Barta's bound for the XY model on a polyhedron of 16 triangles and 4 quadrilaterals

For 14 spins 1/2, H = Σ (−SᵢˣSⱼˣ − SᵢʸSⱼʸ) over 32 bonds: the path 1–2–…–14, 1–3, 1–4, 2–4, 2–7, 2–10, 3–6, 3–12, 4–6, 4–7, 5–7, 6–14, 8–10, 8–11, 8–14, 9–11, 10–12, 11–13, 11–14, 12–14. Bound the lowest energy E with total Sᶻ = 0, and the step from E to the lowest energy with Sᶻ = 1.

Bounds are rounded outwards (lower ones down, upper ones up) unless marked “about”, and the stars' minima are rounded down. Errors and the step's range come from the printed bounds.

Every exchange element is −1/2, though the graph has odd loops, so E ≥ min Hψ/ψ for any ψ > 0 on the 3432 configurations with 7 spins down. If a counts antiparallel bonds, ψ = 1 has Hψ/ψ = −0.5a. As a is at most 24 and averages 32×2×7×7/(14×13) = 224/13, −12 ≤ E ≤ −8.615.

Take ψ = tᵃ with t = 1.11. Exchanging an antiparallel bond's spins adds −½t^(the change in a) to the diagonal energy. The worst configuration at each a:
a | configurations | down spins of the worst | Hψ/ψ
24 | 4 | {1,2,5,6,8,11,12} | −½(4t⁻¹ + 4t⁻² + 4t⁻³ + 12t⁻⁴) ≥ −8.840
23 | 16 | {1,2,5,6,8,9,12} | −½(t + 3t⁻¹ + 6t⁻² + 3t⁻³ + 8t⁻⁴ + 2t⁻⁶) ≥ −8.608
22 | 40 | {1,2,6,7,9,11,12} | −½(3 + 6t⁻¹ + 8t⁻² + 2t⁻³ + 3t⁻⁴) ≥ −9.169
21 | 120 | {1,4,6,7,9,11,12} | −½(t + 6 + 6t⁻¹ + 7t⁻² + t⁻⁴) ≥ −9.428
20 | 354 | {1,3,5,7,8,11,12} | −½(12 + 8t⁻¹) ≥ −9.604
19 | 552 | {3,4,6,7,9,11,12} | −½(3t² + 2t + 8 + 5t⁻¹ + t⁻²) ≥ −9.617
18 | 608 | {1,3,5,8,10,11,12} | −½(5t² + 4t + 6 + 2t⁻¹ + t⁻²) ≥ −9.607
17 | 584 | {2,3,4,5,10,11,12} | −½(2t⁴ + 4t² + 4t + 4 + 3t⁻¹) ≥ −9.554
16 | 464 | {3,4,5,6,9,10,12} | −½(t⁴ + 8t² + 6t + 1) ≥ −9.518
15 | 264 | {1,2,4,7,8,10,11} | −½(4t⁴ + t³ + 2t² + 5t + 2 + t⁻³) ≥ −9.093
14 | 216 | {2,3,4,6,7,10,12} | −½(2t⁴ + 2t³ + 6t² + 2t + 2) ≥ −8.693
13 | 48 | {1,2,5,7,8,9,10} | −½(2t⁶ + 2t⁴ + 3t³ + 2t² + 2t + 2t⁻¹) ≥ −8.683
12 | 96 | {1,2,4,7,8,9,10} | −½(2t⁶ + 2t⁴ + 4t³ + 2t² + 2t) ≥ −8.466
10 | 64 | {1,2,3,4,6,7,9} | −½(t⁸ + 2t⁶ + t⁴ + 2t³ + 4) ≥ −7.150
4 | 2 | {1…7} | −½(4t⁸) ≥ −4.610
So E ≥ −9.617. Raising t worsens the row a = 19, and lowering it a = 20. Numerically, those values of a hold 24% and 19% of the true state's weight.

For comparison, a star of d bonds with Sᶻ = m has its lowest level at −Δ/4 − ½√((d+1)²/4 + (Δ² − 1)m²) if |m| ≤ (d − 1)/2, where Δ = 0 is the zz coupling. Its polarized states, at Δd/4, lie higher. H is half the sum of the stars of 3, 5 and 6 bonds around every site, with the minima −4/4, −6/4 and −½√(3.5² − 1×0.5²), so E ≥ ½(−4×1 − 8×1.5 − 2×1.733) = −9.733.

The eigenvector certifies −9.03492 ≤ E ≤ −9.03491. Barta's and Rayleigh's bounds, each optimized, with parameters counted after symmetry and errors relative to that upper end:
  tᵃ (1 parameter): −9.613 (6.4%) and −8.959 (0.84%)
  a factor per bond (6 parameters): −9.380 (3.8%) and −8.999 (0.40%)
  + pairs at distance 2 (12 parameters): −9.156 (1.3%) and −9.0337 (0.013%)
  + all pairs (14 parameters): −9.143 (1.2%) and −9.0337 (0.013%)
Rayleigh's best t is about 1.135, and at its unrounded value Barta's bound is about −9.9.

With 6 spins down, such functions give [−9.012, −8.8587]. So by them alone the step lies between −9.012 + 9.0337 = 0.0217 and −8.8587 + 9.143 = 0.2843. That sector's eigenvector certifies [−8.86085, −8.86084], and the two eigenvectors narrow the difference to [0.17406, 0.17408].